Randomly cut springs in a harmonic triangular lattice: the zero-point energy

Atoms of mass 1 (A) and 2 (B) on an infinite triangular lattice with A atoms on one sublattice and B atoms on the other two move in two dimensions. A spring along the unit vector d costs ½K(d·(x_i − x_j))², with K = 1 to first neighbours (3 springs per atom). Independently, with probability 2/3, each spring is removed.
Bound the quantum ground-state energy per atom, e, with ħ = 1.

Bounds and ranges, including those in percent, are rounded outwards (lower ends down, upper ends up). Gaps and other percentages come from the printed bounds.

Let ξ = 1 or 0 be the factor on a spring's stiffness, so that ξ_k = ⟨ξᵏ⟩ = 1/3 for every k ≥ 1. With D the force-constant matrix in mass-weighted coordinates, e = ½ tr √D per atom. This is 1.32126 to 1.32145 if every ξ = 1, and 0 if every ξ = 0. It is jointly concave in the ξ's and, as a trace norm, jointly convex in their square roots. By Jensen's inequality, the uniform crystal with ξ = 1/3 gives e ≤ 0.763, and that with ξ = 1/9 = ⟨√ξ⟩² gives e ≥ 0.440. The latter is also the energy of two pure domains, up to rounding.

At most μ₀ = 1 mode per atom can have ω > 0. The moments μ_k = tr Dᵏ per atom are sums over closed walks on the springs. Staying on one has the weight K(1/m_i + 1/m_j), and stepping to another at the same atom ±K/m times the cosine of their angle. Using one spring j times brings a factor ξ_j:
μ₁ = 4ξ₁ = 4/3
μ₂ = (11/2)ξ₂ + 6ξ₁² = 5/2
μ₃ = (31/4)ξ₃ + (51/2)ξ₁ξ₂ + (43/8)ξ₁³ = 1213/216
μ₄ = (89/8)ξ₄ + 49ξ₁ξ₃ + (431/16)ξ₂² + (419/8)ξ₁²ξ₂ − (7/16)ξ₁⁴ = 2281/162

Now 2e sums ω over the modes, and μ_k sums ω²ᵏ. By Hölder's inequality, e ≤ ½√(μ₀μ₁) ≤ 0.5774 and e ≥ ½√(μ₁³/μ₂) ≥ 0.4868. Polynomials that are nonnegative for ω ≥ 0 and have no odd power beyond ω, summed over the modes, do better:
(ω − 1)²(ω − 1.5)²(ω² + 5ω + 7.75) = ω⁶ − 8ω⁴ + 36.4375ω² − 46.875ω + 17.4375 ≥ 0, so 93.75e ≤ 17.4375μ₀ + 36.4375μ₁ − 8μ₂ + μ₃, or e ≤ 0.5508.
ω(ω − 1)²(ω − 1.5)²(124ω³ + 620ω² + 1111ω + 750) = 124ω⁸ − 842ω⁶ + 2155.75ω⁴ − 3125.25ω² + 1687.5ω ≥ 0, so 3375e ≥ 3125.25μ₁ − 2155.75μ₂ + 842μ₃ − 124μ₄, or e ≥ 0.5215.

Such polynomials with n double roots need the moments up to μ_2n, and the best roots are Gauss nodes. The moments are exact, from an expansion in the fluctuations of ξ with the listed number of terms.
n | μ_2n/μ_(2n−1) | terms | e ≥ | e ≤ | gap/upper bound | seconds from n − 1 to n
2 | 2.51 | 1977 | 0.5276 | 0.5497 | 4.0% | 0.006
3 | 2.84 | 22307 | 0.5377 | 0.5458 | 1.5% | 0.04
4 | 3.05 | 233384 | 0.5412 | 0.5448 | 0.66% | 0.5
5 | 3.19 | 2353514 | 0.54282 | 0.54447 | 0.30% | 11
In all, 0.54282 ≤ e ≤ 0.54447.

The random mixture lies 23.2% to 23.7% above two pure domains. At other probabilities, with n = 4:
probability | μ₁ | μ₂ | e ≥ | e ≤ | excess over domains
0.1 | 3.6 | 9.81 | 1.2274 | 1.2394 | 3.2% to 4.3%
0.25 | 3 | 7.5 | 1.0793 | 1.1008 | 8.9% to 11.1%
0.5 | 2 | 4.25 | 0.7787 | 0.7911 | 17.8% to 19.8%
0.75 | 1 | 1.75 | 0.41316 | 0.41464 | 25.0% to 25.6%
0.9 | 0.4 | 0.61 | 0.169822 | 0.169936 | 28.5% to 28.7%